Ising model on the close-packed bilayer, with J₁, J₁′, J₂ and Y

The infinite close-packed bilayer consists of the integer points (x, y, z) with z = 0 or 1 and x − y ≡ z mod 3, with metric R² = x² + xy + y² + 2z². Each site has a spin σ = ±1, and H = Σ J σᵢσⱼ + Σ Y σᵢσⱼσₖσₗ, counting each pair once, with couplings labelled by symmetry class. Y acts on every image of the tetrahedron (0,0,0), (1,1,0), (1,0,1), (0,2,1) (3 per site).

class | R² | example | pairs per site
1 | 3 | (0,0,0) to (1,1,0), Δz = 0 | 3
1′ | 3 | (0,0,0) to (1,0,1), Δz = ±1 | 3/2
2 | 6 | (0,0,0) to (0,2,1) | 3/2

Bound the ground-state energy per site, E₀, for (J₁, J₁′, J₂, Y) = (3, 1, −1, 1), (4, 2, 2, 1), (3, −2, 1, −1) and (2, 2, −1, −1).

With spatial averages C = ⟨σᵢσⱼ⟩ and U = ⟨σᵢσⱼσₖσₗ⟩, the energy per site is E = 3J₁C₁ + (3/2)J₁′C₁′ + (3/2)J₂C₂ + 3YU. An inequality that holds in every state of a small cluster can be averaged over all the cluster's symmetry images. That makes it a linear constraint on these moments in any configuration, periodic or not. Below, a, b, c, … are the values on a cluster's sites, in order, and brackets give the classes of their pairs. Each step adds a constraint that the last optimum violates, and minimizes E again. The steps were picked from a wider search, with the final certificate known.

For (3, 1, −1, 1), E = 9C₁ + (3/2)C₁′ − (3/2)C₂ + 3U. Term by term, E ≥ −15 at the moments (C₁, C₁′, C₂, U) = (−1, −1, 1, −1).
On the equilateral triangle a (0,0,0), b (1,1,0), c (−1,2,0) [all pairs in class 1], ⟨(a+b+c)²⟩ = 3 + 6C₁ ≥ 1, as the sum is odd, so L₁ = 1 + 3C₁ ≥ 0. It was −2 at the last optimum; now linear programming gives E ≥ −9 at (−1/3, −1, 1, −1).
On the equilateral triangle a (0,0,0), b (1,1,0), c (1,0,1) [ab in class 1; ac, bc in 1′], (a+b+c)² ≥ 1 gives L₂ = 1 + C₁ + 2C₁′ ≥ 0. It was −4/3; now E ≥ −8 at (−1/3, −1/3, 1, −1).
On the tetrahedron a (0,0,0), b (1,1,0), c (1,0,1), d (0,2,1) [ab, cd in 1; ac, bc, bd in 1′; ad in 2; abcd in U], ⟨(1−a)(1−b)(1+c)(1+d) + (1+a)(1+b)(1−c)(1−d)⟩ = 2 + 4C₁ − 6C₁′ − 2C₂ + 2U, so L₃ = 1 + 2C₁ − 3C₁′ − C₂ + U ≥ 0. It was −2/3; now E ≥ −7 at (−1/3, −1/3, 1/3, −1).
On the sites of L₃, ⟨(1−a)(1−b)(1−c)(1−d) + (1+a)(1+b)(1+c)(1+d)⟩ = 2 + 4C₁ + 6C₁′ + 2C₂ + 2U, so L₄ = 1 + 2C₁ + 3C₁′ + C₂ + U ≥ 0. It was −4/3; now E ≥ −6 at (−1/3, −1/3, 1, −1/3).
The certificate is E + 6 = 3L₂ + (9/4)L₃ + (3/4)L₄, in which no term is negative. From above, a search of periodic cells suggests σ = −1 only where x + y ≡ 0 mod 2 (4-site cell). Per cell 8 of 12, 4 of 6 and 0 of 6 pairs are antiparallel, which matches the optimum, so E₀ = −6.
Relative to the ordering energy (a uniformly random configuration’s energy minus this one’s), 6, the gap went 150%, 50%, 33%, 17%, 0, and dropping one constraint reopens it to 28% (L₃) or 17% (L₄). Dropping just L₂ costs nothing. For general couplings the multipliers are (4J₁ − J₁′ + 3J₂ − 8Y)/4 on L₁, (3J₁′ − 9J₂)/4 on L₂, (6Y − 3J₂)/4 on L₃ and (3J₂ + 6Y)/4 on L₄. Varying Y alone, the proof holds for 1/2 ≤ Y ≤ 1.

For (4, 2, 2, 1), E = 12C₁ + 3C₁′ + 3C₂ + 3U. With L₁ to L₄, E ≥ −7 at (−1/3, 1/3, −1, −1/3).
The certificate is E + 7 = 2L₁ + L₃ + 2L₄ + 2(1 + C₂). Take σ = −1 only where x + y + z ≡ 0 mod 2 (4-site cell). Per cell 8 of 12, 2 of 6 and 6 of 6 pairs are antiparallel, which matches the optimum, so E₀ = −7.
Relative to the ordering energy, 7, dropping one constraint reopens the gap to 57% (L₁), 19% (L₃) or 57% (L₄). The simpler choice of σ = −1 only where z ≡ 0 mod 2 (2-site cell) has moments (1, −1, −1, 1), so the certificate's nonzero terms are L₁ = 4 and L₃ = 8, and it lies 2·4 + 8 = 16 above the lower bound.

For (3, −2, 1, −1), E = 9C₁ − 3C₁′ + (3/2)C₂ − 3U. With L₁ to L₄, E ≥ −59/6 at (−1/3, 7/9, −1, 1).
On the sites of L₂, (a+b−c)² ≥ 1 gives L₅ = 1 + C₁ − 2C₁′ ≥ 0. It was −8/9; now E ≥ −17/2 at (−1/3, 1/3, −1, 1).
On the tetrahedron a (0,0,0), b (1,1,0), c (1,0,1), d (0,2,1), add these lines, whose means follow the arrows:
  −bc → −C₁′
  ad → C₂
  −abcd → −U
Over 2⁴ states the least sum is −1, so L₆ = 1 − C₁′ + C₂ − U ≥ 0. It was −4/3; now E ≥ −13/2 at (−1/3, 1/3, 1/3, 1).
On a (0,0,0), b (1,1,0), c (−1,2,0), d (1,0,1), e (0,2,1) [ab, ac, bc, de in 1; ad, bd, be, ce in 1′; ae, cd in 2], ⟨(a+b+c−d−e)²⟩ = 5 + 8C₁ − 8C₁′ − 4C₂ ≥ 1, so L₇ = 1 + 2C₁ − 2C₁′ − C₂ ≥ 0. It was −2/3; now E ≥ −37/6 at (−1/3, 1/9, 1/9, 1).
On a (0,0,0), b (1,1,0), c (−1,2,0), d (1,0,1), e (0,2,1), add:
  ac → C₁
  −(abde + bcde) → −2U
Over 2⁵ states the least sum is −1, so L₈ = 1 + C₁ − 2U ≥ 0. It was −4/3; now E ≥ −11/2 at (−1/3, 1/3, −1/3, 1/3).
The certificate is E + 11/2 = (5/2)L₁ + 2L₆ + (1/2)L₇ + (1/2)L₈. Take σ = −1 only where y ≡ 0, 1 mod 4 (8-site cell). Per cell 16 of 24, 4 of 12 and 8 of 12 pairs are antiparallel, which matches the optimum, so E₀ = −11/2.
Relative to the ordering energy, 11/2, the gap went 79%, 55%, 18%, 12%, 0, and dropping one constraint reopens it to 36% (L₁), 18% (L₆) or 12% (L₈). Dropping just L₇ costs nothing. As U = 1/3 + (1/6)L₁ − (1/2)L₈, any configuration within ε of E₀ has 1/3 − ε ≤ U ≤ 1/3 + (1/15)ε.

For (2, 2, −1, −1), E = 6C₁ + 3C₁′ − (3/2)C₂ − 3U. With L₁ to L₈, E ≥ −11/2 at (−1/3, −1/3, 1, 1/3).
On the sites of L₆, add:
  bc → C₁′
  −ad → −C₂
  −abcd → −U
Over 2⁴ states the least sum is −1, so L₉ = 1 + C₁′ − C₂ − U ≥ 0. It was −2/3; now E ≥ −9/2 at (−1/3, −1/3, 1/3, 1/3).
The certificate is E + 9/2 = (3/2)L₁ + (3/4)L₂ + (3/4)L₈ + (3/2)L₉. Take σ = −1 only where y + 2z ≡ 0, 1 mod 4 (8-site cell). Per cell 16 of 24, 8 of 12 and 4 of 12 pairs are antiparallel, which matches the optimum, so E₀ = −9/2.
Relative to the ordering energy, 9/2, the gap went 22%, 0, and dropping one constraint reopens it to 17% (L₁), 22% (L₈) or 22% (L₉). Dropping just L₂ costs nothing. For general couplings the multipliers are (4J₁ − J₁′ − 2J₂ + 2Y)/4 on L₁, (3J₁′ + 3J₂)/4 on L₂, (3J₂ − 6Y)/4 on L₈ and −3J₂/2 on L₉. Varying J₁′ alone, the proof holds for 1 ≤ J₁′ ≤ 8. Above 8 the structure is beaten by σ = −1 only where z ≡ 0 mod 2 (2-site cell), with moments (1, −1, −1, 1).

The searches whose results were kept took 0.7 s.